Ground-state phase diagram of the Ising model on the chain

The infinite chain has a site at every integer x, and R is the distance between two sites. Each site has a spin σ = ±1, and H = Σ J σᵢσⱼ, counting each pair once, with couplings labelled by symmetry class.

class | R² | example | pairs per site
1 | 1 | 0 to 1 | 1
3 | 9 | 0 to 3 | 1

Bound the ground-state energy per site, E₀, for all real J₁ and J₃.

With spatial averages C = ⟨σᵢσⱼ⟩, the energy per site is E = J₁C₁ + J₃C₃. An inequality that holds in every state of a small cluster can be averaged over all the cluster's symmetry images. That makes it a linear constraint on these moments in any configuration, periodic or not. Below, a, b, c, … are the values on a cluster's sites, in order, and brackets give the classes of their pairs.

On the straight row a at 2, b at 1, c at 0, d at −1 [ab, bc, cd in class 1; da in 3], one of a = b, b = c, c = d, d ≠ a must fail. Their failure rates obey 3(1 − C₁)/2 + (1 + C₃)/2 ≥ 1, or L₁ = 2 − 3C₁ + C₃ ≥ 0.
On the straight row a at 2, b at −1, c at 0, d at 1 [bc, cd, da in 1; ab in 3], one of a = b, b ≠ c, c ≠ d, d ≠ a must fail. Their failure rates obey (1 − C₃)/2 + 3(1 + C₁)/2 ≥ 1, or L₂ = 2 + 3C₁ − C₃ ≥ 0.

These, with the obvious 1 + C₃ ≥ 0 and 1 − C₃ ≥ 0, enclose a polygon with 4 vertices. As E is linear, its least value at a vertex bounds E₀ from below.

vertex | k with Lₖ = 0 | C₁ | C₃ | E
I | 1 | 1 | 1 | J₁ + J₃
II | 2 | −1 | −1 | −J₁ − J₃
III | 2 | −1/3 | 1 | (3J₃ − J₁)/3
IV | 1 | 1/3 | −1 | (J₁ − 3J₃)/3

Periodic structures realize these:
I: σ = +1 everywhere.
II: σ = −1 only where x ≡ 0 mod 2 (2-site cell).
III: σ = −1 only where x ≡ 0 mod 3 (3-site cell).
IV: σ = −1 only where x ≡ 0, 1, 2 mod 6 (6-site cell).

As all 4 are realized, the bound is always exact. A realized vertex is a ground state wherever no adjacent vertex (in brackets) is lower:
I: J₁ ≤ 0 (III), J₁ + 3J₃ ≤ 0 (IV).
II: J₁ + 3J₃ ≥ 0 (III), J₁ ≥ 0 (IV).
III: J₁ ≥ 0 (I), J₁ + 3J₃ ≤ 0 (II).
IV: J₁ + 3J₃ ≥ 0 (I), J₁ ≤ 0 (II).

The last table starts from the box in which each moment has its own range, and admits the Lₖ by cluster size. It counts the region's vertices and those that a structure realizes. The searches whose results were kept took under 0.01 s, with candidate clusters and inequalities already listed.

inequalities | vertices | realized | relative area
none | 4 | 2 | 1.50
up to 4 sites | 4 | 4 | 1.00